A wire network of nine cells at flux 1/8 per square

1 1 · ·
2 3 · ·
4 5 6 7
8 9 · ·

Equal digits mark the unit squares of one cell, and thin wires follow the cells' outlines. With f = 1/8 flux quanta per square, bound the lowest eigenvalue λ of (−i d/ds − a)², where a is the vector potential along a wire and junctions are Kirchhoff. In a superconductor, λ sets the Little–Parks shift of Tc.

Bounds are rounded outwards (lower ones down, upper ones up). Percentages come from the printed bounds.

From the picture's lower left corner, the junctions are at A(0, 3), B(1, 3), C(2, 3), D(0, 2), E(1, 2), F(2, 2), G(3, 2), H(0, 1), I(1, 1), J(2, 1), K(3, 1), L(1, 0). A ring of length P whose flux is δ from an integer costs at least (2πδ/P)². Share out each wire's kinetic energy among rings:

cells enclosed | wires | P | flux | level | share | share×level ≥
1 | AB AC BC | 6 | 1/4 | π²/144 | 1/4 | 0.0171
2 | AB AD BE DE | 4 | 1/8 | π²/256 | 1/4 | 0.0096
7 | GK GK′ | 4 | 1/8 | π²/256 | 1/2 | 0.0192
8 | HI HL IL | 4 | 1/8 | π²/256 | 1/4 | 0.0096
1, 2 | AC AD BC BE DE | 8 | 3/8 | 9π²/1024 | 1/4 | 0.0216
1, 3, 5 | AB AC BE CF EI FJ IJ | 10 | 1/2 | π²/100 | 1/4 | 0.0246
2, 3, 4, 5 | AB AD BC CF DH FJ HI IJ | 8 | 1/2 | π²/64 | 1/4 | 0.0385
4, 5, 6, 8 | DE DH EF FG GK HL IJ IL JK | 10 | 1/2 | π²/100 | 1/4 | 0.0246
5, 6, 7, 9 | EF EI FG GK′ IL JK JL | 10 | 1/2 | π²/100 | 1/2 | 0.0493
5, 6, 8, 9 | EF EI FG GK HI HL JK JL | 10 | 1/2 | π²/100 | 1/4 | 0.0246
1, 2, 3, 4, 5 | AC AD CF DH FJ HI IJ | 10 | 3/4 | π²/400 | 1/4 | 0.0061
3, 4, 5, 8, 9 | BC BE CF DE DH FJ HL JL | 10 | 5/8 | 9π²/1600 | 1/4 | 0.0138

No wire's shares may exceed 1 in all, and each wire collects share×level from every ring through it. The phase θ is for later.

wire | cells beside it | ℓ | θ = 2πf∫x dy | share used | cost per probability
AB | 1, 2 | 1 | 0 | 1 | 0.0171 + 0.0096 + 0.0246 + 0.0385 = 0.0898
AC | 1 | 4 | −π/2 | 1 | 0.0171 + 0.0216 + 0.0246 + 0.0061 = 0.0694
AD | 2 | 1 | 0 | 1 | 0.0096 + 0.0216 + 0.0385 + 0.0061 = 0.0758
BC | 1, 3 | 1 | 0 | 1 | 0.0171 + 0.0216 + 0.0385 + 0.0138 = 0.0910
BE | 2, 3 | 1 | −π/4 | 1 | 0.0096 + 0.0216 + 0.0246 + 0.0138 = 0.0696
CF | 3 | 1 | −π/2 | 1 | 0.0246 + 0.0385 + 0.0061 + 0.0138 = 0.0830
DE | 2, 4 | 1 | 0 | 1 | 0.0096 + 0.0216 + 0.0246 + 0.0138 = 0.0696
DH | 4 | 1 | 0 | 1 | 0.0385 + 0.0246 + 0.0061 + 0.0138 = 0.0830
EF | 3, 5 | 1 | 0 | 1 | 0.0246 + 0.0493 + 0.0246 = 0.0985
EI | 4, 5 | 1 | −π/4 | 1 | 0.0246 + 0.0493 + 0.0246 = 0.0985
FG | 6 | 1 | 0 | 1 | 0.0246 + 0.0493 + 0.0246 = 0.0985
FJ | 5, 6 | 1 | −π/2 | 1 | 0.0246 + 0.0385 + 0.0061 + 0.0138 = 0.0830
GK | 6, 7 | 1 | −3π/4 | 1 | 0.0192 + 0.0246 + 0.0246 = 0.0684
GK′ | 7 | 3 | −π | 1 | 0.0192 + 0.0493 = 0.0685
HI | 4, 8 | 1 | 0 | 1 | 0.0096 + 0.0385 + 0.0246 + 0.0061 = 0.0788
HL | 8 | 2 | 0 | 1 | 0.0096 + 0.0246 + 0.0246 + 0.0138 = 0.0726
IJ | 5, 9 | 1 | 0 | 1 | 0.0246 + 0.0385 + 0.0246 + 0.0061 = 0.0938
IL | 8, 9 | 1 | −π/4 | 1 | 0.0096 + 0.0246 + 0.0493 = 0.0835
JK | 6 | 1 | 0 | 1 | 0.0246 + 0.0493 + 0.0246 = 0.0985
JL | 9 | 2 | −π/2 | 1 | 0.0493 + 0.0246 + 0.0138 = 0.0877

The cheapest wire bounds the whole, so λ ≥ 0.0684, set by GK. From above, London's trial state has constant modulus. If its phase winds (0, 0, 0, 0, 0, 0, 0, 0, 0) times around the cells, its loop currents 2πj obey Kirchhoff's equations, with lengths as resistances and winding − flux as the source:

6j₁ − j₂ − j₃ = −1/4
−j₁ + 4j₂ − j₃ − j₄ = −1/8
−j₁ − j₂ + 4j₃ − j₅ = −1/8
−j₂ + 4j₄ − j₅ − j₈ = −1/8
−j₃ − j₄ + 4j₅ − j₆ − j₉ = −1/8
−j₅ + 4j₆ − j₇ = −1/8
−j₆ + 4j₇ = −1/8
−j₄ + 4j₈ − j₉ = −1/8
−j₅ − j₈ + 4j₉ = −1/8

Thus j ≈ (−0.07704, −0.10450, −0.10775, −0.10820, −0.12447, −0.07486, −0.04996, −0.07882, −0.08207), and Σj×(right side) ≈ 0.110589. Times 4π², over the total length 27, this gives λ ≤ 0.1617. The windings (1, 0, 0, 0, 0, 0, 0, 0, 0) give the next-lowest value, 0.2159.

Solving on each wire gives an exact count. The levels below k² number Σ⌊kℓ/π⌋ plus the negative pivots of the Hermitian matrix with diagonal Σ cot kℓ and off-diagonals −Σexp(iθ)/sin kℓ.

Here every kℓ is below π, so only the pivots count.

k | pivots, A to L | count
0.3783 | 5.09, 6.11, 3.65, 5.54, 6.49, 6.40, 4.35, 4.24, 6.19, 5.74, 0.662, 0.00072 | 0
0.3784 | 5.09, 6.11, 3.64, 5.54, 6.48, 6.40, 4.35, 4.24, 6.19, 5.74, 0.660, −0.0047 | 1

The count gives 0.143110 ≤ λ ≤ 0.143187. The rings reach 48% of that upper bound, and London's exceeds it by 13%.

The three methods at this and other fields:

flux f | rings' bound, best shares | λ | London's bound | windings
1/16 | 0.0235 | 0.0397 to 0.0398 | 0.0405 | (0, 0, 0, 0, 0, 0, 0, 0, 0)
1/8 | 0.0686 | 0.143110 to 0.143187 | 0.162 | (0, 0, 0, 0, 0, 0, 0, 0, 0)
3/16 | 0.112 | 0.228 to 0.229 | 0.306 | (1, 0, 0, 0, 0, 0, 0, 0, 0)
1/4 | 0.158 | 0.274 to 0.275 | 0.359 | (1, 0, 0, 0, 1, 0, 0, 0, 0)
3/8 | 0.122 | 0.253 to 0.254 | 0.511 | (1, 0, 0, 0, 1, 0, 0, 1, 0)
1/2 | 0.154 | 0.215 to 0.216 | 0.483 | (1, 0, 1, 1, 0, 1, 0, 0, 1)